The spectral gap from a supersymmetric partner

(a) On the line let W = x³/4 + x² + 3x and H₋ = −d²/dx² + W² − W′. Bound the gap Δ above its ground state.
(b) As in (a), with W = 3x³/2 + x² + 3x.

Bounds are rounded outwards (lower ones down, upper ones up). Percentages come from the rounded numbers as printed.

(a) With Q = d/dx + W, H₋ = Q†Q annihilates the normalizable exp(−∫W). QQ† has the same spectrum without that zero, so Δ is the lowest level of H = QQ† = −d²/dx² + V, with V = W² + W′. Here V = x⁶/16 + x⁵/2 + 5x⁴/2 + 6x³ + 39x²/4 + 2x + 3.

As H = H₋ + 2W′ and
  2W′ − 10/3 = 3x²/2 + 4x + 8/3 = (3/2)(x + 4/3)² ≥ 0
the Bakry–Émery bound is Δ ≥ 10/3 > 3.333.

For real w(x), integrating ‖ψ′ + wψ‖² by parts gives H = A†A + U, with A = d/dx + w and U = V + w′ − w². As A†A ≥ 0, Δ ≥ inf U, and a number lies under U if the difference can be written with no negative term.

With w = kx² + bx + a, U = x⁶/16 + x⁵/2 + (5/2 − k²)x⁴ + (6 − 2bk)x³ + (−2ak − b² + 39/4)x² + (−2ab + 2k + 2)x − a² + b + 3, and inf U is largest near a = 0.616, b = 2.97 and k = 0.733. For w = 3x²/4 + 3x + 5/8,
  w′ = 3x/2 + 3 and w² = 9x⁴/16 + 9x³/2 + 159x²/16 + 15x/4 + 25/64
  U = x⁶/16 + x⁵/2 + 31x⁴/16 + 3x³/2 − 3x²/16 − x/4 + 359/64
  U − 89/16 = (x + 3/4)²[(1/16)(x² + 13x/4 − 3/4)² + (93/128)(x − 1/4)² + 577/215040] + (1681/430080)(x + 9/82)² ≥ 0
so Δ ≥ 89/16 > 5.562.

No orthogonality is needed for an upper bound on the partner. Take ψ = (1 − 3x/4)φ with φ = e^(−9x²/8), so that ψ′/φ = 27x²/16 − 9x/4 − 3/4. Averaging over the normalized φ², x is Gaussian with mean 0 and variance 2/9, so ⟨x⟩ = 0, ⟨x²⟩ = 2/9, ⟨x³⟩ = 0, ⟨x⁴⟩ = 4/27, ⟨x⁵⟩ = 0, ⟨x⁶⟩ = 40/243, ⟨x⁷⟩ = 0 and ⟨x⁸⟩ = 560/2187. Then
  norm = ⟨9x²/16 − 3x/2 + 1⟩ = 1/8 + 1 = 9/8
  kinetic = ⟨729x⁴/256 − 243x³/32 + 81x²/32 + 27x/8 + 9/16⟩ = 27/64 + 9/16 + 9/16 = 99/64
  potential = ⟨9x⁸/256 + 3x⁷/16 + 23x⁶/32 + x⁵/8 − 65x⁴/64 − 15x³/2 + 135x²/16 − 5x/2 + 3⟩ = 35/3888 + 115/972 − 65/432 + 15/8 + 3 = 131/27
and Δ ≤ (99/64 + 131/27)/(9/8) = 11057/1944 < 5.688.

So 5.562 ≤ Δ ≤ 5.688, a gap of 2.2% of Δ itself. Numerically (uncertified) Δ ≈ 5.6681. On the same scale the lower bounds 3.333 and 5.562 miss it by 41% and 1.9%, and the upper by 0.35%.

(b) Here V = 9x⁶/4 + 3x⁵ + 10x⁴ + 6x³ + 27x²/2 + 2x + 3.

As H = H₋ + 2W′ and
  2W′ − 50/9 = 9x² + 4x + 4/9 = 9(x + 2/9)² ≥ 0
the Bakry–Émery bound is Δ ≥ 50/9 > 5.555.

With w = ax, U = 9x⁶/4 + 3x⁵ + 10x⁴ + 6x³ + (27/2 − a²)x² + 2x + a + 3, and inf U is largest near a = 3.20. For w = 3x,
  w′ = 3 and w² = 9x²
  U = 9x⁶/4 + 3x⁵ + 10x⁴ + 6x³ + 9x²/2 + 2x + 6
  U − 17/3 = (9/4)x⁴(x + 2/3)² + (x + 1/3)²(9x² + 3) + x²/2 ≥ 0
so Δ ≥ 17/3 > 5.666.

With w = bx + a, U = 9x⁶/4 + 3x⁵ + 10x⁴ + 6x³ + (27/2 − b²)x² + (2 − 2ab)x − a² + b + 3, and inf U is largest near a = 0.350 and b = 3.81. For w = 31x/8 + 3/8,
  w′ = 31/8 and w² = 961x²/64 + 93x/32 + 9/64
  U = 9x⁶/4 + 3x⁵ + 10x⁴ + 6x³ − 97x²/64 − 29x/32 + 431/64
  U − 327/50 = (9/4)x⁴(x + 2/3)² + (x − 1/4)²[9(x + 7/12)² + 11/272] + (75/1088)(x − 2/25)² ≥ 0
so Δ ≥ 327/50 = 6.54.

Take ψ = (1 − x/2)φ with φ = e^(−2x²), so that ψ′/φ = 2x² − 4x − 1/2. Averaging over the normalized φ², x is Gaussian with mean 0 and variance 1/8, so ⟨x⟩ = 0, ⟨x²⟩ = 1/8, ⟨x³⟩ = 0, ⟨x⁴⟩ = 3/64, ⟨x⁵⟩ = 0, ⟨x⁶⟩ = 15/512, ⟨x⁷⟩ = 0 and ⟨x⁸⟩ = 105/4096. Then
  norm = ⟨x²/4 − x + 1⟩ = 1/32 + 1 = 33/32
  kinetic = ⟨4x⁴ − 16x³ + 14x² + 4x + 1/4⟩ = 3/16 + 7/4 + 1/4 = 35/16
  potential = ⟨9x⁸/16 − 3x⁷/2 + 7x⁶/4 − 11x⁵/2 + 59x⁴/8 − 7x³ + 49x²/4 − x + 3⟩ = 945/65536 + 105/2048 + 177/512 + 49/32 + 3 = 323921/65536
and Δ ≤ (35/16 + 323921/65536)/(33/32) < 6.915.

So 6.540 ≤ Δ ≤ 6.915, a gap of 5.4% of Δ itself. Numerically (uncertified) Δ ≈ 6.8966. On the same scale the lower bounds 5.555, 5.666 and 6.540 miss it by 19%, 18% and 5.2%, and the upper by 0.27%.